Two proposed lower bounds for three attracting masses, 1, 7 and 9

In the 3D continuum (ħ = 1), three particles with masses 1, 7 and 9 have
H = p₁²/2 + p₂²/14 + p₃²/18 − 3/r₁₂ − 1/r₁₃ − 1/r₂₃.
E is the bottom of the spectrum at zero total momentum.
Test these claims.
(a) With reduced masses 7/8, 0.9 and 63/16, no pair can lie below its own ground state, so E ≥ −63/16 − 0.45 − 63/32.
(b) Replace each −g/r by its tangent in r², −3g/(2d) + gr²/(2d³), with g/d³ = 0.3mᵢmⱼ. All six modes then have frequency √5.1, so E ≥ 3√5.1 − 1.5·(18.9^(1/3) + 2.7^(1/3) + 18.9^(1/3)).

Final and intermediate bounds are rounded outwards (lower ones down, upper ones up) unless marked otherwise, with their coefficients rounded in the safe direction. The gap comes from the printed bounds.

1. A trial state. Any state's mean energy bounds E from above. Put r₁₂ = x + y, r₁₃ = x + z, r₂₃ = y + z, with volume r₁₂r₁₃r₂₃ dx dy dz. For the weight exp(−αx − βy − γz), let Π = αβγ. In units of 1/Π³, the overlap (the integral of 1) is 2(α + β + γ)(αβ + αγ + βγ) − 4Π, and the integral of 1/r₁₂ is 2α²β² + (α + β + γ)Π. By parts, ψ = e^(−F) has ⟨p²⟩ = ⟨∇²F⟩/2. Take ψ = exp(−r₁₂ − r₁₃/2 − 2r₂₃).
ψ² has (α, β, γ) = (3, 6, 5), Π = 90 and overlap 2·14·63 − 4·90 = 1404. 1/r₁₂ gives 2·18² + 1260 = 1908, 1/r₁₃ gives 2·15² + 1260 = 1710 and 1/r₂₃ gives 2·30² + 1260 = 3060.
Then p₁² gives 1908 + (1/2)·1710 = 2763, p₂² gives 1908 + 2·3060 = 8028 and p₃² gives (1/2)·1710 + 2·3060 = 6975. The kinetic energy is (1/2)·2763 + (1/14)·8028 + (1/18)·6975 = 16397/7 and the net attraction is 3·1908 + 1710 + 3060 = 10494.
Multiplying the exponents by λ gives ⟨H⟩ ≤ 1.669λ² − 7.474λ. At λ ≈ 2.239, E ≤ −7.474²/(4·1.669) ≤ −8.36.

2. A bound that holds. Each of these momenta is conjugate to its pair's separation, and is squared using p₁ + p₂ + p₃ = 0:
k₁₂ = 0.85p₁ − 0.15p₂, k₁₂² = 0.85p₁² + 0.15p₂² − 0.1275p₃²
k₁₃ = 3p₁/4 − p₃/4, k₁₃² = 3p₁²/4 − 3p₂²/16 + p₃²/4
k₂₃ = p₂/3 − 2p₃/3, k₂₃² = −2p₁²/9 + p₂²/3 + 2p₃²/3
The kinetic energy is at least 0.461k₁₂² + 0.175k₁₃² + 0.105k₂₃², term by term:
p₁²: 0.85·0.461 + (3/4)·0.175 − (2/9)·0.105 ≤ 1/2
p₂²: 0.15·0.461 − (3/16)·0.175 + (1/3)·0.105 ≤ 1/14
p₃²: −0.1275·0.461 + (1/4)·0.175 + (2/3)·0.105 ≤ 1/18
As ak² − g/r ≥ −g²/(4a), E ≥ −(9/0.461 + 1/0.175 + 1/0.105)/4 ≥ −8.70.

3. The claims.
(a) comes to −6.36 (rounded down), and is false: the trial state lies at least 2 below it. At zero total momentum the pairs' kinetic energies add up to the total only with the weights (mᵢ + mⱼ)/17, which are 8/17, 10/17 and 16/17.
(b) comes to −3.31 (rounded down), and is false: the trial state lies at least 5.05 below it. −1/r is concave in r², so its tangents lie above it, and the number is an upper bound.

Result: −8.70 ≤ E ≤ −8.36. The gap is 4.1% of the trial state's total binding, 8.36.